The magnetization curve of the spin-(3/2, ½) Heisenberg two-leg ladder

Each cell n ∈ ℤ has spins aₙ and bₙ of lengths 3/2 and ½ (ħ = 1), and

H = H₀ − h Sᶻ_total, with H₀ = Σₙ [aₙ·aₙ₊₁ + bₙ·bₙ₊₁ − 2 aₙ·bₙ].

Bound M, the ground state's Sᶻ per cell, for h ≥ 0.

Bounds on energies, M and h are rounded outwards (lower ones down, upper ones up). Widths come from the printed bounds.

Let e(h) be the ground-state energy per cell. At h = 3, the translates of

K = 0.5 a₁·a₂ + 0.5 a₂·a₃ + b₁·b₂ − 0.25 a₁·b₁ − 1.75 a₂·b₂ − 0.75 aᶻ₁ − 1.5 aᶻ₂ − 0.75 aᶻ₃ − bᶻ₁ − 2 bᶻ₂

add up to H. The lowest sectors of K begin at −6.161 for total Sᶻ = 3/2 (38 states), −6.350 for 5/2 (25), −6.290 for 7/2 (13) and −5.865 for 9/2 (5). So e(3) ≥ −6.350.

Below, L ≤ e comes in the same way from clusters of up to eight spins, with optimized weights. These are separate certificates, which are not printed, and L(3) = −6.242 improves on the bound from K. A matrix-product state with ⟨H₀⟩ ≤ ε and magnetization m (both rounded safely) gives e ≤ U = ε − hm, rounded up. Reversing all spins shows that M ≥ 0 for h > 0. A ground state at h is a trial state at h′, so (h′ − h)M ≤ U(h) − L(h′), and the best h′ on each side gives the last column. A cluster certificate proves M = 2 for h > 5.465.

h | ε | m | U | L | proved M
0 | −4.542 | 0 | −4.542 | −4.709 | within ±0.29
0.5 | −4.502 | 0.1467 | −4.5753 | −4.723 | 0 to 0.47
1 | −4.3611 | 0.3336 | −4.6947 | −4.832 | 0 to 0.65
1.5 | −4.1137 | 0.5314 | −4.9108 | −5.039 | 0.18 to 0.84
2 | −3.7624 | 0.7322 | −5.2268 | −5.342 | 0.39 to 1.02
2.5 | −3.3191 | 0.9293 | −5.6423 | −5.742 | 0.60 to 1.20
3 | −2.8032 | 1.1171 | −6.1545 | −6.242 | 0.82 to 1.37
3.5 | −2.2308 | 1.2933 | −6.7573 | −6.847 | 1.03 to 1.52
4 | −1.6078 | 1.4595 | −7.4458 | −7.52 | 1.20 to 1.65
4.5 | −0.9296 | 1.6192 | −8.216 | −8.27 | 1.39 to 1.79
5 | −0.1857 | 1.7758 | −9.0647 | −9.117 | 1.58 to 1.88
5.5 | 1 | 2 | −10 | −10 | 2

The trial magnetization rises at every step of this grid until it saturates.

At h = 2.5, the rows 1.5 and 3 give (−5.039 + 5.6423)/1 ≤ M ≤ (−5.6423 + 6.242)/0.5. That interval depends on the cluster (a run of sites in the order a₁, b₁, a₂, …) as follows. The row a₁…a₃ beats the −6.350 of K on the same cluster, because K has simple weights in place of the optimal ones.

best of up to three clusters of each length, by the sum of both L | L(1.5) | L(3) | M(2.5) | width, as a part of saturation | time
a₁…b₂ | −5.554 | −6.607 | 0.08 to 1.93 | 93% | 0.04 s
a₁…a₃ | −5.189 | −6.34 | 0.45 to 1.40 | 48% | 0.1 s
a₁…b₃ | −5.122 | −6.33 | 0.52 to 1.38 | 43% | 0.2 s
a₁…a₄ | −5.047 | −6.247 | 0.59 to 1.21 | 31% | 1 s
first table (up to 8 spins) | −5.039 | −6.242 | 0.60 to 1.20 | 30% | 2 s

The rounded table can't prove an exactly flat plateau, but it limits how wide one can be. A state of magnetization M has ⟨H₀⟩ ≥ L + hM for every row of the first table. To be a ground state it must lie at or below every trial energy, which is possible only between the fields listed here for chosen values of M.

M | ⟨H₀⟩ ≥ | lowest h | highest h
0 | −4.709 | 0 | (−4.3611 + 4.709)/0.3336 ≤ 1.05
1 | −3.242 | (−3.242 + 3.7624)/(1 − 0.7322) ≥ 1.94 | (−2.2308 + 3.242)/(1.2933 − 1) ≤ 3.45